24 + 7 unequal charges on the sphere S³ with the Coulomb repulsion 1/r

31 classical particles lie on the unit sphere in ℝ⁴: 24 of kind A with charge q = 1 and 7 of kind B with charge q = 3. A pair at chord distance r has the energy qq′ times 1/r. Enclose the lowest total energy E₀.

Bounds are rounded outwards (lower ones down, upper ones up). Unless stated otherwise, gaps come from the printed bounds.

With t = x·y = 1 − r²/2, two unit charges have f(t) = 1/(2 − 2t)^(1/2). The zonal polynomials of S³ are P₁ = t, P₂ = (4t² − 1)/3, P₃ = 2t³ − t, P₄ = (16t⁴ − 12t² + 1)/5, … By the addition theorem, Σ_ij z_i z_j P_k(t_ij) ≥ 0 for any weights z.

First take z = q. Then any h = Σ c_k P_k ≤ f with c₁, c₂, … ≥ 0 gives E₀ ≥ [2025c₀ − 87h(1)]/2, as Σq = 45 and Σq² = 87. That is the Delsarte–Yudin problem for M = 675/29 ≈ 23.276 equal particles. If their low multipoles vanished, a particle's partners would have Σ t^j = M⟨t^j⟩ − 1, with the uniform average ⟨t^j⟩, that is −1, 4.819, −1, 1.9095, −1, 0.8184, … The best h of degree m touches f at the nodes t of their Gauss or Radau rule, with weights w, and proves 43.5 Σ w f. The table uses the unrounded t and w.
m | t (w) | f(t) | lower bound
1 | −0.045 (22.28) | 0.6918 | 670.3
2 | −1 (4.24), 0.179 (18.04) | 0.5000, 0.7806 | 704.6
3 | −0.547 (10.25), 0.382 (12.03) | 0.5686, 0.8997 | 724.25
4 | −1 (1.3), −0.374 (11.03), 0.446 (9.94) | 0.5000, 0.6032, 0.9496 | 728.47
5 | −0.833 (2.95), −0.279 (10.12), 0.465 (9.2) | 0.5223, 0.6253, 0.9664 | 729.29

A single h touches f at the same t for all pairs, whatever their charges. Instead give pairs of the kinds a and b their own h_ab = c_ab + Σ G_k[a, b] P_k ≤ f. If the matrices G_k are positive semidefinite, each multipole term T_k = ½ Σ_ij q_i q_j G_k[a_i, a_j] P_k(t_ij) is nonnegative, and E is a constant plus Σ_pairs qq′(f − h_ab) + Σ T_k. A certificate of degree 4, checked in interval arithmetic, is
h_AA = 0.80269 + 0.5335 P₁ + 0.3635 P₂ + 0.2198 P₃ + 0.0871 P₄
h_AB = 0.79662 + 0.4971 P₁ + 0.3065 P₂ + 0.1517 P₃ + 0.0456 P₄
h_BB = 0.78707 + 0.4632 P₁ + 0.2585 P₂ + 0.1063 P₃ + 0.0239 P₄
The G_k pass an exact positivity test, with determinants 8.8×10⁻⁶, 2.3×10⁻⁵, 0.00035, 2.3×10⁻⁶. The constant is qq′c_ab for each pair, less ½q² Σ_k G_k[a, a] for each particle:
E₀ ≥ 276 × 0.80269 + 504 × 0.79662 + 189 × 0.78707 − 12 × 1.2039 − 31.5 × 0.8519 = 730.5135.

Semidefinite programs give the best certificates. The middle columns are the dual optimum's nearest shell with at least 0.05 partners, as t (partners), and are uncertified.
degree | A around A | A around B | B around B | lower bound | seconds
1 | −0.002 (23) | −0.049 (24) | −0.097 (6) | 670.5 | 0.04
2 | 0.245 (19.15) | 0.173 (18.55) | 0.094 (5.3) | 705.2 | 0.07
4 | 0.577 (9.08) | 0.42 (11.13) | 0.256 (3.47) | 730.56 | 0.1
5 | 0.641 (6.7) | 0.438 (11.1) | 0.242 (3.35) | 732.55 | 0.1
7 | 0.639 (6.39) | 0.475 (9.65) | 0.284 (2.89) | 733.255 | 0.2
12 | 0.641 (6) | 0.474 (10.38) | 0.283 (2.47) | 733.263 | 0.3
20 | 0.641 (6.04) | 0.474 (10.3) | 0.283 (2.51) | 733.264 | 0.7

The best of 800 numerical descents has its nearest pairs in these ranges (up to four in a row).
pairs | t (partners) | energy of all such pairs
A around A | 0.71 to 0.41 (6.42), 0.34 to −0.21 (9.08), −0.3 to −0.56 (4.17), −0.62 to −0.96 (3.33) | 218.311
A around B | 0.54 to 0.35 (9.57), 0.13 (0.29), −0.03 to −0.46 (9.71), −0.59 to −0.84 (4.29) | 382.634
B around B | 0.31 to 0.22 (2.57), 0.14 (0.57), −0.34 to −0.4 (2), −0.84 to −0.88 (0.86) | 132.689
So 733.264 ≤ E₀ ≤ 733.634. Relative to the correlation energy (the 88.88 saved over random positions), the gap is 4.9% with a single h of degree 5, and with matrices 71% at degree 1, 32% at 2, 3.5% at 4, 1.2% at 5, 0.43% at 7, 0.42% at 12 and 0.42% at 20.

From unrounded values, the last gap comes from f − h on AA pairs (26%), f − h on AB pairs (23%), T₇ (11%), T₆ (11%) and other terms, each no larger (29% in all). In the degree-20 certificate, the top eigenvectors of G₁, G₂, …, times the charges, weight a B 2.72, 2.34, 1.83, 1.16, 0.36, −0.65, −2.01 times as much as an A, against the charge ratio 3.